Sobolev-type inequalities for a Coulomb-plus-linear potential in three dimensions

(a) A particle in three dimensions has H = −∇² + V with V = r − 1/r (ħ²/2m = 1). E₀ is its lowest energy. Bound E₀ from below by integrals over the classically allowed region.
(b) As in (a), with V = 2r − 1/r.

Bounds are rounded outwards (lower ones down, upper ones up), and integrals are rounded up. Gaps and percentages come from the rounded numbers as printed.

(a) The ground state has no node, so work among radial states. Here ∇²ψ = ψ″ + 2ψ′/r, with weight r².

On the line, a well −v binds with energy at most κ², where κ^(2p − 1) = Cₚ∫vᵖ, C₁ = 1/2, C₂ = 3/16 and C₃ = 5/36 (Keller's sharp form of Sobolev's inequality). In the variable ln r, H ≥ μ says that the well r²(μ − V) binds with κ ≤ 1/2. V increases, so for μ = V(R) it is enough that Cₚ∫r^(2p − 1)(μ − V)ᵖ dr over (0, R) is at most (1/2)^(2p − 1).

With r = Rs, μ − V = a(1 − s) + b(1/s − 1), where a = R and b = 1/R. Let Iₚ = ∫r^(2p − 1)(μ − V)ᵖ over (0, R).

I₁ = R²(a/6 + b/2) = R³/6 + R/2. At R = 1.25, with each term rounded up, that is at most 0.3256 + 0.625 = 0.9506, within the allowed 1, so E₀ ≥ 1.25 − 1/1.25 = 9/20 = 0.45.

I₂ = R⁴(a²/60 + ab/15 + b²/12) = R⁶/60 + R⁴/15 + R²/12. At R = 1.45, with each term rounded up, that is at most 0.155 + 0.2948 + 0.1753 = 0.6251, within the allowed 2/3, so E₀ ≥ 1.45 − 1/1.45 = 441/580 > 0.760.

I₃ = R⁶(a³/504 + 3a²b/280 + 3ab²/140 + b³/60) = R⁹/504 + 3R⁷/280 + 3R⁵/140 + R³/60. At R = 1.3, with each term rounded up, that is at most 0.0211 + 0.0673 + 0.0796 + 0.0367 = 0.2047, within the allowed 9/40, so E₀ ≥ 1.3 − 1/1.3 = 69/130 > 0.530.

Upper bound. The mean energy of any trial state is at least E₀. The state ψ = e^(−a²r²/2) has ⟨rⁿ⁺²⟩/⟨rⁿ⟩ = (n + 3)/(2a²) and ⟨r⟩ = 2/(√π·a), and kinetic energy 3a²/2. So ⟨H⟩ = 3a²/2 + 2/(√π·a) − 2a/√π, which has a minimum near a = 0.871, and a = 4/5 gives E₀ ≤ 24/25 + 5/(2√π) − 8/(5√π) = 24/25 + 9/(10√π) < 1.468.

A more flexible state does better. Take ψ = (1 + 5r/3)φ with φ = e^(−5r/3), so that ψ′/φ = −25r/9. Averaging over the normalized φ², ⟨rⁿ⁺¹⟩/⟨rⁿ⟩ = 3(n + 3)/10, so ⟨1/r⟩ = 5/3, ⟨r⟩ = 9/10, ⟨r²⟩ = 27/25 and ⟨r³⟩ = 81/50. Then
  norm = ⟨25r²/9 + 10r/3 + 1⟩ = 3 + 3 + 1 = 7
  kinetic = ⟨625r²/81⟩ = 25/3
  potential = ⟨25r³/9 + 10r²/3 − 16r/9 − 10/3 − 1/r⟩ = 9/2 + 18/5 − 8/5 − 10/3 − 5/3 = 3/2
and E₀ ≤ (25/3 + 3/2)/7 = 59/42 < 1.405.

So 0.760 ≤ E₀ ≤ 1.405, a gap of 55% of the kinetic energy (1.17). Numerically (uncertified) E₀ ≈ 1.3979. On the same scale the lower bounds 0.450, 0.760 and 0.530 miss it by 81%, 55% and 74%, and the upper bounds 1.468 and 1.405 by 6.0% and 0.61%.

(b) With r = Rs, μ − V = a(1 − s) + b(1/s − 1), where a = 2R and b = 1/R.

I₁ = R²(a/6 + b/2) = R³/3 + R/2. At R = 1.1, with each term rounded up, that is at most 0.4437 + 0.55 = 0.9937, within the allowed 1, so E₀ ≥ 2·1.1 − 1/1.1 = 71/55 > 1.290.

I₂ = R⁴(a²/60 + ab/15 + b²/12) = R⁶/15 + 2R⁴/15 + R²/12. At R = 1.2, with each term rounded up, that is at most 0.1991 + 0.2765 + 0.12 = 0.5956, within the allowed 2/3, so E₀ ≥ 2·1.2 − 1/1.2 = 47/30 > 1.566.

I₃ = R⁶(a³/504 + 3a²b/280 + 3ab²/140 + b³/60) = R⁹/63 + 3R⁷/70 + 3R⁵/70 + R³/60. At R = 1.1, with each term rounded up, that is at most 0.0375 + 0.0836 + 0.0691 + 0.0222 = 0.2124, within the allowed 9/40, so E₀ ≥ 2·1.1 − 1/1.1 = 71/55 > 1.290.

Upper bound. The state ψ = e^(−a²r²/2) has ⟨rⁿ⁺²⟩/⟨rⁿ⟩ = (n + 3)/(2a²) and ⟨r⟩ = 2/(√π·a), and kinetic energy 3a²/2. So ⟨H⟩ = 3a²/2 + 4/(√π·a) − 2a/√π, which has a minimum near a = 1.05, and a = 1 gives E₀ ≤ 3/2 + 4/√π − 2/√π = 3/2 + 2/√π < 2.629.

A more flexible state does better. Take ψ = (1 + 2r)φ with φ = e^(−2r), so that ψ′/φ = −4r. Averaging over the normalized φ², ⟨rⁿ⁺¹⟩/⟨rⁿ⟩ = (n + 3)/4, so ⟨1/r⟩ = 2, ⟨r⟩ = 3/4, ⟨r²⟩ = 3/4 and ⟨r³⟩ = 15/16. Then
  norm = ⟨4r² + 4r + 1⟩ = 3 + 3 + 1 = 7
  kinetic = ⟨16r²⟩ = 12
  potential = ⟨8r³ + 8r² − 2r − 4 − 1/r⟩ = 15/2 + 6 − 3/2 − 4 − 2 = 6
and E₀ ≤ (12 + 6)/7 = 18/7 < 2.572.

So 1.566 ≤ E₀ ≤ 2.572, a gap of 59% of the kinetic energy (1.70). Numerically (uncertified) E₀ ≈ 2.5569. On the same scale the lower bounds 1.290, 1.566 and 1.290 miss it by 75%, 58% and 75%, and the upper bounds 2.629 and 2.572 by 4.2% and 0.89%.